Rotating before bounding: an Ising model with transverse fields on some sites on a triangle with a tail

Each site has a spin ½ with Pauli matrices X, Y, Z, and a string is a product of these. Enclose the lowest eigenvalue E₀ of
  (a) H = 4Z₁Z₂ + 2Z₁Z₃ + 2Z₂Z₃ + Z₃Z₄ − 4X₁ − 3X₂ − 2X₃
  (b) H = −2Z₁Z₂ − 2Z₁Z₃ − 3Z₂Z₃ − 2Z₃Z₄ − 2X₁
  (c) H = −Z₁Z₂ + Z₁Z₃ + Z₂Z₃ + Z₃Z₄ − 2X₂

Bounds, including intermediate ones, are rounded outwards (lower ones down, upper ones up). Percentages come from the rounded numbers as printed.

(a) A sum Σ aP of mutually anticommuting strings squares to Σ a², so it is at least −√(Σ a²). Splitting the terms into such groups,
  −4X₁ + 4Z₁Z₂ ≥ −√(16 + 16) = −4√2
  −3X₂ + 2Z₂Z₃ ≥ −√(9 + 4) = −√13
  −2X₃ + 2Z₁Z₃ ≥ −√(4 + 4) = −2√2
  Z₃Z₄ ≥ −1
and E₀ ≥ −1 − 6√2 − √13 ≥ −13.0909.

A unitary U = exp(iθG/2) keeps the spectrum but changes this bound, so G and θ can be chosen to improve it. A string P that anticommutes with G becomes U†PU = cP + i·sPG, where c = cos θ and s = sin θ. G = Y₁Z₂ with c = 0.6, s = −0.8 sends
  4Z₁Z₂ → 2.4Z₁Z₂ − 3.2X₁, 2Z₁Z₃ → 1.2Z₁Z₃ − 1.6X₁Z₂Z₃, −4X₁ → −2.4X₁ − 3.2Z₁Z₂, −3X₂ → −1.8X₂ + 2.4Y₁Y₂
and gives H′ = −0.8Z₁Z₂ − 5.6X₁ + 1.2Z₁Z₃ − 1.6X₁Z₂Z₃ + 2Z₂Z₃ + Z₃Z₄ − 1.8X₂ + 2.4Y₁Y₂ − 2X₃.
G = Y₃Z₄ with c = 0.96, s = −0.28 sends
  1.2Z₁Z₃ → 1.152Z₁Z₃ − 0.336Z₁X₃Z₄, −1.6X₁Z₂Z₃ → −1.536X₁Z₂Z₃ + 0.448X₁Z₂X₃Z₄, 2Z₂Z₃ → 1.92Z₂Z₃ − 0.56Z₂X₃Z₄, Z₃Z₄ → 0.96Z₃Z₄ − 0.28X₃, −2X₃ → −1.92X₃ − 0.56Z₃Z₄
and gives H″ = −0.8Z₁Z₂ − 5.6X₁ + 1.152Z₁Z₃ − 0.336Z₁X₃Z₄ − 1.536X₁Z₂Z₃ + 0.448X₁Z₂X₃Z₄ + 1.92Z₂Z₃ − 0.56Z₂X₃Z₄ + 0.4Z₃Z₄ − 2.2X₃ − 1.8X₂ + 2.4Y₁Y₂.

Grouping again,
  −5.6X₁ + 2.4Y₁Y₂ + 1.152Z₁Z₃ − 0.336Z₁X₃Z₄ ≥ −6.21
  −1.8X₂ − 0.8Z₁Z₂ − 1.536X₁Z₂Z₃ + 0.448X₁Z₂X₃Z₄ ≥ −2.538
  −2.2X₃ + 1.92Z₂Z₃ ≥ −2.92
  −0.56Z₂X₃Z₄ + 0.4Z₃Z₄ ≥ −0.689
so E₀ ≥ −12.357.

For an upper bound, use the original H and take these blocks side by side (unnormalized, with Z = 1 on ↑):
  2|↑↑↑⟩ + 5|↑↑↓⟩ + 4|↑↓↑⟩ + 6|↑↓↓⟩ + 4|↓↑↑⟩ + 6|↓↑↓⟩ + 3|↓↓↑⟩ + 3|↓↓↓⟩ on sites 1, 2 and 3, with ⟨X₁⟩ = ⟨X₂⟩ = 136/151, ⟨X₃⟩ = 134/151, ⟨Z₃⟩ = −61/151, ⟨Z₁Z₂⟩ = −57/151, ⟨Z₁Z₃⟩ = ⟨Z₂Z₃⟩ = −21/151
  |↑⟩ on site 4, with ⟨Z₄⟩ = 1
A term's mean is the product of its parts' means in the blocks. This gives ⟨H⟩ = 4·(−57/151) + 2·(−21/151) + 2·(−21/151) − 61/151 − 4·(136/151) − 3·(136/151) − 2·(134/151) = −1593/151 ≤ −10.5496.

Hence −12.357 ≤ E₀ ≤ −10.5496, a gap of 17% of the trial energy's depth below the spectrum's mean (at 0). Numerically (uncertified) E₀ ≈ −10.5715, so the lower bound has 99% of the slack.

(b) Grouping the terms,
  −2X₁ − 2Z₁Z₂ ≥ −√(4 + 4) = −2√2
  −2Z₁Z₃ − 3Z₂Z₃ − 2Z₃Z₄ ≥ −7 (term by term)
and E₀ ≥ −7 − 2√2 ≥ −9.8285.

G = Y₁Z₂ with c = 0.6, s = −0.8 sends
  −2Z₁Z₂ → −1.2Z₁Z₂ + 1.6X₁, −2Z₁Z₃ → −1.2Z₁Z₃ + 1.6X₁Z₂Z₃, −2X₁ → −1.2X₁ − 1.6Z₁Z₂
and gives H′ = −2.8Z₁Z₂ + 0.4X₁ − 1.2Z₁Z₃ + 1.6X₁Z₂Z₃ − 3Z₂Z₃ − 2Z₃Z₄.

Grouping again,
  0.4X₁ − 1.2Z₁Z₃ ≥ −1.265
  −2.8Z₁Z₂ + 1.6X₁Z₂Z₃ ≥ −3.225
  −3Z₂Z₃ ≥ −3
  −2Z₃Z₄ ≥ −2
so E₀ ≥ −9.49.

For an upper bound, use the original H and take these blocks side by side:
  4|↑↑↑⟩ + |↓↑↑⟩ on sites 1, 2 and 3, with ⟨X₁⟩ = 8/17, ⟨Z₃⟩ = ⟨Z₂Z₃⟩ = 1, ⟨Z₁Z₂⟩ = ⟨Z₁Z₃⟩ = 15/17
  |↑⟩ on site 4, with ⟨Z₄⟩ = 1
This gives ⟨H⟩ = −2·(15/17) − 2·(15/17) − 3 − 2 − 2·(8/17) = −161/17 ≤ −9.4705.

Hence −9.49 ≤ E₀ ≤ −9.4705, a gap of 0.21% of the trial energy's depth below the spectrum's mean (at 0). Numerically E₀ ≈ −9.4721, so the lower bound has 92% of the slack.

(c) Grouping the terms,
  −2X₂ − Z₁Z₂ ≥ −√(4 + 1) = −√5
  Z₁Z₃ + Z₂Z₃ + Z₃Z₄ ≥ −3 (term by term)
and E₀ ≥ −3 − √5 ≥ −5.2361.

G = Z₁Y₂ with c = 0.96, s = 0.28 sends
  −Z₁Z₂ → −0.96Z₁Z₂ − 0.28X₂, Z₂Z₃ → 0.96Z₂Z₃ + 0.28Z₁X₂Z₃, −2X₂ → −1.92X₂ + 0.56Z₁Z₂
and gives H′ = −0.4Z₁Z₂ − 2.2X₂ + Z₁Z₃ + 0.96Z₂Z₃ + 0.28Z₁X₂Z₃ + Z₃Z₄.

Grouping again,
  −2.2X₂ + 0.96Z₂Z₃ ≥ −2.401
  −0.4Z₁Z₂ + 0.28Z₁X₂Z₃ ≥ −0.489
  Z₁Z₃ ≥ −1
  Z₃Z₄ ≥ −1
so E₀ ≥ −4.89.

For an upper bound, use the original H and take these blocks side by side:
  2|↓↑⟩ + 5|↓↓⟩ on sites 1 and 2, with ⟨Z₁⟩ = −1, ⟨X₂⟩ = 20/29, ⟨Z₂⟩ = −21/29, ⟨Z₁Z₂⟩ = 21/29
  |↑↓⟩ on sites 3 and 4, with ⟨Z₃⟩ = 1, ⟨Z₃Z₄⟩ = −1
This gives ⟨H⟩ = −21/29 − 1 − 21/29 − 1 − 2·(20/29) = −140/29 ≤ −4.8275.

Hence −4.89 ≤ E₀ ≤ −4.8275, a gap of 1.3% of the trial energy's depth below the spectrum's mean (at 0). Numerically E₀ ≈ −4.8284, so the lower bound has 99% of the slack.